Bounds on ground-state correlations in the t–J model on the decorated diamond lattice at n = 2/3

Spin-½ electrons move on an infinite three-dimensional lattice with sites A, B, C, D, E and F in each cell, and the operators c are projected so that no site is doubly occupied. Each cell's bonds, with the far end's cell offset in brackets, are A–C, B–C, B–D, B–E, B–F, D–A(1,0,0), E–A(0,1,0), F–A(0,0,1). Coordination numbers are 4 for A and B, and 2 for C, D, E and F.

  H = Σ_bonds [−t T_ij + J(S_i·S_j − (1/4) n_i n_j)],

with T_ij = Σ_σ (c†_iσ c_jσ + h.c.), n_i = n_i↑ + n_i↓ and S_i the spin at i. Here t = 1 and J = 0.5. There are n = 2/3 electrons per site, or 4 per cell, and e is the ground-state energy per site. What can be proved about ⟨S(A000)·S(C000)⟩ and ⟨n(C000)⟩ and about other local means, in any ground state averaged over the translations and point symmetries of H? Sites are named by position, so B100 is site B of cell (1,0,0).

Bounds and proved ranges are rounded outwards (lower ends down, upper ends up), and a tiny safety margin can shift even round values. Percentages and ratios come from the printed numbers.

Averaging also over spin rotations changes none of the means bounded here. The state's expectation values (moments) have the given density, and obey four more kinds of constraint. Minimizing and maximizing a mean over all symmetric moments that do so is a semidefinite program, whose dual certifies the range.

Positivity: ⟨O†O⟩ ≥ 0 for every O on one bond, and for all linear combinations of the following. Operators are taken from windows: those of radius 0 to 4, counted in bonds, around the sites A000 C000 hold 2, 6, 12, 24 and 42 sites. The largest supplies c_i. That of radius 3 supplies S_i; n_i; c†_i c_j; c_i c_j; ñ_i c_j; S_i c_j; S_i S_j. Here a pair i, j is a bond; ñ_i = n_i − 2/3. Adjoints and all spin components are included. Positivity is also imposed for all O on the sites B000 C000 D000 E000 F000. These involve 832 moments and give e ≥ −0.818.

Energy: a ground state lies below every trial state. Uncorrelated sites, filled at random, have energy −2/27. A Fermi sea with one fixed spin direction on each site (a net spin of 0.33 per site) gives e ≤ −0.640. Separate rods holding 7/8 of the bonds, in matrix-product states of bond dimension 120, give e ≤ −0.680. So the moments' energy is held below −0.680.

Stationarity: ⟨[H, O]⟩ = 0 for every number-conserving O. A search among O of low degree gave 13 independent equations with no new moments. An example follows. We write S_ij = ½ c†_i σ c_j + h.c. (σ being the Pauli matrices).
O = Σ_σ c†_iσ c_jσ − h.c., with i = C100, j = A100, gives after merging equivalent terms
  −2⟨n(A100)⟩ + 2⟨n(C100)⟩ − ⟨T(A100,B100)⟩ + 3⟨T(D000,C100)⟩ − 0.125⟨n(A100) T(B100,C100)⟩ + 0.5⟨n(C100) T(A100,B100)⟩ + 0.5⟨S(A100)·S(B100,C100)⟩ − 2⟨S(C100)·S(A100,B100)⟩ + 0.375⟨n(D000) T(A100,C100)⟩ − 1.5⟨n(A100) T(D000,C100)⟩ − 1.5⟨S(D000)·S(A100,C100)⟩ + 6⟨S(A100)·S(D000,C100)⟩ = 0.
Without stationarity, the moments found at the lowest and highest ⟨S(A000)·S(C000)⟩ make it −0.49 and −0.16.

Stability: the state is a ground state of H − μN for some chemical potential μ, so ⟨O†[H − μN, O]⟩ ≥ 0. This is imposed for linear combinations of one-site operators from the window of radius 3. Since μ is unknown, they have to conserve N. For Hermitian O it is the sum rule ⟨[O, [H, O]]⟩ ≥ 0:
  O = n(A000) gives 4⟨T(A000,C000)⟩ ≥ 0;
  O = Sᶻ(A000) gives ⟨T(A000,C000)⟩ − (4/3)⟨S(A000)·S(C000)⟩ ≥ 0.

The table has the proved ranges as constraints are added, and then as some are weakened again.
constraints | ⟨S(A000)·S(C000)⟩ | ⟨n(C000)⟩ | seconds
single bonds and energy | −0.419 to 0.107 | 0.518 to 0.935 | <0.1
positivity and energy | −0.223 to 0.072 | 0.568 to 0.855 | 13
+ stationarity | −0.219 to 0.070 | 0.611 to 0.789 | 14
+ stability | −0.219 to 0.070 | 0.611 to 0.789 | 12
all four, with the mean-field ceiling −0.640 | −0.224 to 0.087 | 0.598 to 0.806 | 13
no energy ceiling | −0.251 to 0.144 | 0.499 to 0.880 | 11
no energy ceiling and no stability | −0.251 to 0.167 | 0.499 to 0.885 | 10
For ⟨S(A000)·S(C000)⟩, stationarity narrows the range by 2.0%. With no ceiling it is 1.4 times as wide, and there stability cuts 5.5% of the range. For ⟨n(C000)⟩, stationarity narrows the range by 38%. With no ceiling it is 2.1 times as wide.

With all constraints, the proved ranges are these, beside uncertified values.
mean | bonds apart | proved range | best trial state | mean field
⟨n(C000)⟩ | 0 | 0.611 to 0.789 | 0.718 | 0.750
⟨n(A000)⟩ | 0 | 0.422 to 0.777 | 0.565 | 0.500
⟨T(A000,C000)⟩ | 1 | 0.339 to 0.520 | 0.435 | 0.481
⟨T(C000,D000)⟩ | 2 | −0.145 to 0.333 | 0.038 | −0.167
⟨T(A000,B000)⟩ | 2 | −0.308 to 0.367 | 0.067 | 0.000
⟨S(A000)·S(C000)⟩ | 1 | −0.219 to 0.070 | −0.062 | 0.079
⟨S(C000)·S(D000)⟩ | 2 | −0.162 to 0.140 | −0.037 | 0.139
⟨S(A000)·S(B000)⟩ | 2 | −0.294 to 0.250 | −0.005 | 0.063
⟨n(A000) n(C000)⟩ | 1 | 0.271 to 0.502 | 0.353 | 0.317
⟨n(C000) n(D000)⟩ | 2 | 0.324 to 0.636 | 0.505 | 0.556
⟨n(A000) n(B000)⟩ | 2 | 0.123 to 0.634 | 0.317 | 0.250

The sign of the spin correlation is left open for ⟨S(A000)·S(C000)⟩, ⟨S(C000)·S(D000)⟩ and ⟨S(A000)·S(B000)⟩. The ranges exclude the mean-field value of ⟨T(C000,D000)⟩ and ⟨S(A000)·S(C000)⟩. The energy itself is known to 23% of the 0.606 gained over the uncorrelated sites: −0.818 ≤ e ≤ −0.680.